Forces and potentials from energy bounds for ¹A′ and ³A′ in BeHeH⁵⁺ (isosceles triangle with apex angle 120°, R = 1 bohr)

Two electrons move in the continuum around fixed nuclei: Be and H are each a distance R from He, at an angle of 120°, where R = 1. In atomic units Ĥ = h₁ + h₂ + 1/r₁₂, with h = −∇²/2 − 4/r_Be − 2/r_He − 1/r_H. Energies omit the nuclear repulsion, 2/1 + 8/1 + 4/1.732 ≈ 12.309. The point group is Cs, with Be at (0.52, 0, 0), He at (−0.46, −0.24, 0) and H at (−1.15, 0.48, 0). In each of the sectors ¹A′ (totally symmetric) and ³A′, the levels are E₀ ≤ E₁ ≤ …, with each multiplet counted once. What does an enclosure of E₀ prove about the exact state?

Bounds are rounded outwards (lower ones and ρ down, upper ones up), and the factor 2λ + 2c − s is rounded up. Relative widths come from the printed numbers.

Certified lower bounds on the levels of h include −10.650 (1a′), −6.347 (2a′), −4.318 (3a′) and −3.636 (4a′). Their sums bound the levels of Ĥ, as the repulsion is positive. Bazley's projection, 1/r₁₂ ≥ (Q r₁₂ Q)⁻¹ with Q spanned by the pairs of 36 orbitals, restores part of it:

sector | some low configurations without repulsion | Bazley's E₀ ≥ | Bazley's E₁ ≥
¹A′ | (1a′)² −21.300, 1a′ 2a′ −16.997, 1a′ 3a′ −14.968 | −19.219 | −15.861
³A′ | 1a′ 2a′ −16.997, 1a′ 3a′ −14.968, 1a′ 4a′ −14.286 | −16.062 | −14.084

A normalized ψ of K correlated Gaussians has λ = ⟨Ĥ⟩ and r = (Ĥ − λ)ψ. Even with half its kinetic energy, h is certified to stay above −20. So with T the electrons' kinetic energy and any s > 0, Ĥ + c ≥ (T + s)/2 for c = 40 + s/2. Given ρ ≤ E₁ and μ ≥ ⟨r|(Ĥ + c)⁻¹|r⟩, the weighted Temple inequality bounds λ − E₀ by ε = μ(ρ + c)/(ρ − λ). Where Bazley's bound on E₀ is closer, ε is the distance to that. The part χ of ψ orthogonal to the exact state lies above ρ and has ⟨χ|Ĥ − E₀|χ⟩ ≤ ε, so ‖χ‖² ≤ b = ε/(ρ − λ) and ⟨χ|T|χ⟩ ≤ τ = 2ε + (2λ + 2c − s)b. By hydrogen's inequality ⟨χ|1/r|χ⟩ ≤ ‖χ‖‖∇χ‖, its 1/r₁₂ is at most √(bτ), and its Σ1/r over both electrons twice that. For an operator A ≥ 0, √⟨A⟩ obeys the triangle inequality, so the exact mean lies between the two values (√⟨ψ|A|ψ⟩ ± √⟨χ|A|χ⟩)², once the larger is divided by 1 − b. Each step is rounded outwards, with μ covering the rounding of λ, and each ± has one more unit in its last digit for the rounding of the root before it.

¹A′ has ρ = −15.861, s = 10 and c = 45. Some smaller bases give:

K | λ | μ | ε | b | τ | √(T in ψ) ± √τ | exact T
32 | −19.0083 | 0.00208 | 0.0193 | 0.00614 | 0.297 | 3.634 ± 0.546 | [9.5, 17.6]
64 | −19.00905 | 0.000225 | 0.00209 | 0.000664 | 0.0321 | 3.634 ± 0.181 | [11.9, 14.6]
128 | −19.009132 | 1.92×10⁻⁵ | 0.000178 | 5.66×10⁻⁵ | 0.00274 | 3.6342 ± 0.0525 | [12.82, 13.60]

At K = 256 (24 s), λ = −19.0091382 and μ = 2.83×10⁻⁶. Rounding up, ε = 0.0000262, b = 0.0000262/3.1481382 = 8.33×10⁻⁶, τ = 2·0.0000262 + 41.99·8.33×10⁻⁶ = 0.000403 and √(bτ) = 5.80×10⁻⁵.

A | mean in ψ | its root ± √(bound in χ) | exact mean | relative width
T | 13.20728 | 3.6342 ± 0.0202 | [13.06, 13.36] | 2.3%
1/r₁₂ | 2.104770 | 1.45078 ± 0.00763 | [2.082, 2.127] | 2.1%
Σ1/r_Be | 7.15017 | 2.6740 ± 0.0109 | [7.09, 7.21] | 1.7%
Σ1/r_He | 2.25106 | 1.5004 ± 0.0109 | [2.218, 2.285] | 3.0%
Σ1/r_H | 1.21840 | 1.1038 ± 0.0109 | [1.194, 1.243] | 4.0%

³A′ has ρ = −14.084, s = 10 and c = 45. Some smaller bases give:

K | λ | μ | ε | b | τ | √(T in ψ) ± √τ | exact T
32 | −16.0329 | 0.00598 | 0.0291 | 0.0150 | 0.778 | 3.409 ± 0.884 | [6, 19]
64 | −16.0354 | 0.000703 | 0.0112 | 0.00574 | 0.298 | 3.409 ± 0.547 | [8.1, 15.8]
128 | −16.03565 | 9.56×10⁻⁵ | 0.00152 | 0.000779 | 0.0404 | 3.409 ± 0.202 | [10.2, 13.1]

At K = 256 (22 s), λ = −16.035682 and μ = 1.23×10⁻⁵. Rounding up, ε = 0.000195, b = 0.000195/1.951682 = 0.000100, τ = 2·0.000195 + 47.93·0.000100 = 0.00519 and √(bτ) = 0.000721.

A | mean in ψ | its root ± √(bound in χ) | exact mean | relative width
T | 11.62378 | 3.4094 ± 0.0722 | [11.13, 12.13] | 8.6%
1/r₁₂ | 0.92598 | 0.9623 ± 0.0270 | [0.87, 0.98] | 12%
Σ1/r_Be | 5.06975 | 2.2516 ± 0.0381 | [4.89, 5.25] | 7.1%
Σ1/r_He | 3.32544 | 1.8236 ± 0.0381 | [3.18, 3.47] | 8.7%
Σ1/r_H | 1.65554 | 1.2867 ± 0.0381 | [1.55, 1.76] | 13%

The total energy E is E₀ ∈ [λ − ε, λ] plus the centres' own [12.3094, 12.3095]. The virial theorem gives the force on a uniform stretch, −R dE/dR = E + ⟨T⟩:

state | E | E + ⟨T⟩ | dE/dR | the frame tends to
¹A′ | [−6.6998, −6.6996] | [6.3602, 6.6604] | [−6.67, −6.36] | expand
³A′ | [−3.7265, −3.7261] | [7.4035, 8.4039] | [−8.5, −7.4] | expand

The exact means are ordered as follows.
T: ³A′ < ¹A′
1/r₁₂: ³A′ < ¹A′
Σ1/r_Be: ³A′ < ¹A′
Σ1/r_He: ¹A′ < ³A′
Σ1/r_H: ¹A′ < ³A′